18 + 2 unequal charges on the sphere S³ with the inverse-cube repulsion 1/r³

20 classical particles lie on the unit sphere in ℝ⁴: 18 of kind A with charge q = 1 and 2 of kind B with charge q = 2. A pair at chord distance r has the energy qq′ times 1/r³. Enclose the lowest total energy E₀.

Bounds are rounded outwards (lower ones down, upper ones up). Unless stated otherwise, gaps come from the printed bounds, and shares of the gap are rounded so that they add up.

With t = x·y = 1 − r²/2, two unit charges have f(t) = 1/(2 − 2t)^(3/2). The zonal polynomials of S³ are P₁ = t, P₂ = (4t² − 1)/3, P₃ = 2t³ − t, P₄ = (16t⁴ − 12t² + 1)/5, … By the addition theorem, Σ_ij z_i z_j P_k(t_ij) ≥ 0 for any weights z.

First take z = q. Then any h = Σ c_k P_k ≤ f with c₁, c₂, … ≥ 0 gives E₀ ≥ [484c₀ − 26h(1)]/2, as Σq = 22 and Σq² = 26. That is the Delsarte–Yudin problem for M = 242/13 ≈ 18.615 equal particles. If their low multipoles vanished, a particle's partners would have Σ t^j = M⟨t^j⟩ − 1, with the uniform average ⟨t^j⟩, that is −1, 3.6538, −1, 1.3269, −1, … The best h of degree m touches f at the nodes t of their Gauss or Radau rule, with weights w, and proves 13 Σ w f. The table uses the unrounded t and w.
m | t (w) | f(t) | lower bound
1 | −0.057 (17.62) | 0.3255 | 74.5
2 | −1 (3.29), 0.160 (14.33) | 0.1250, 0.4590 | 90.8
3 | −0.565 (7.77), 0.345 (9.84) | 0.1806, 0.6667 | 103.54
4 | −1 (0.85), −0.431 (8.11), 0.387 (8.65) | 0.1250, 0.2066, 0.7368 | 106.01

A single h touches f at the same t for all pairs, whatever their charges. Instead give pairs of the kinds a and b their own h_ab = c_ab + Σ G_k[a, b] P_k ≤ f. If the matrices G_k are positive semidefinite, each multipole term T_k = ½ Σ_ij q_i q_j G_k[a_i, a_j] P_k(t_ij) is nonnegative, and E is a constant plus Σ_pairs qq′(f − h_ab) + Σ T_k. A certificate of degree 4, checked in interval arithmetic, is
h_AA = 0.63669 + 1.1346 P₁ + 1.0591 P₂ + 0.6655 P₃ + 0.2293 P₄
h_AB = 0.59145 + 0.9664 P₁ + 0.8112 P₂ + 0.4301 P₃ + 0.1167 P₄
h_BB = 0.54529 + 0.8232 P₁ + 0.6214 P₂ + 0.278 P₃ + 0.0595 P₄
The G_k pass an exact positivity test, with determinants 7.4×10⁻⁵, 7.9×10⁻⁵, 2.3×10⁻⁵, 2.4×10⁻⁵. The constant is qq′c_ab for each pair, less ½q² Σ_k G_k[a, a] for each particle:
E₀ ≥ 153 × 0.63669 + 72 × 0.59145 + 4 × 0.54529 − 9 × 3.0885 − 4 × 1.7821 = 107.25423.

Semidefinite programs give the best certificates. The middle columns are the dual optimum's nearest shell with at least 0.05 partners, as t (partners), and are uncertified.
degree | A around A | A around B | B around B | lower bound | seconds
1 | −0.041 (17) | −0.086 (18) | −0.134 (1) | 74.6 | 0.05
2 | 0.184 (13.51) | 0.114 (16.17) | −1 (1) | 91.0 | 0.07
4 | 0.437 (7.71) | 0.296 (10.84) | −0.689 (0.63) | 107.261 | 0.1
5 | 0.433 (7.91) | 0.33 (8.78) | 0.181 (0.97) | 107.471 | 0.2
9 | 0.433 (7.91) | 0.332 (8.72) | 0.181 (1) | 107.480 | 0.2
16 | 0.433 (7.91) | 0.332 (8.72) | 0.181 (1) | 107.480 | 0.5

The best of 800 numerical descents has its nearest pairs in these ranges (up to four in a row).
pairs | t (partners) | energy of all such pairs
A around A | 0.48 to 0.43 (5.78), 0.34 to 0.32 (1.78), 0.23 (0.44), −0.08 (0.22) | 76.23862
A around B | 0.36 to 0.35 (8), 0.04 (1), −0.43 (4), −0.5 (4) | 30.21133
B around B | 0.11 (1) | 1.68013
So 107.480 ≤ E₀ ≤ 108.131. Relative to the upper bound, the gap is 2.0% with a single h of degree 4, and with matrices 31% at degree 1, 16% at 2, 0.80% at 4, 0.61% at 5, 0.60% at 9 and 0.60% at 16.

From unrounded values, the last gap comes from f − h on AA pairs (36%), T₄ (34%), T₅ (15%), f − h on AB pairs (12%) and other terms, each no larger (3% in all). In the degree-16 certificate, the top eigenvectors of G₁, G₂, …, times the charges, weight a B 1.66, 1.45, 1.17, 0.7, −0.14 times as much as an A, against the charge ratio 2.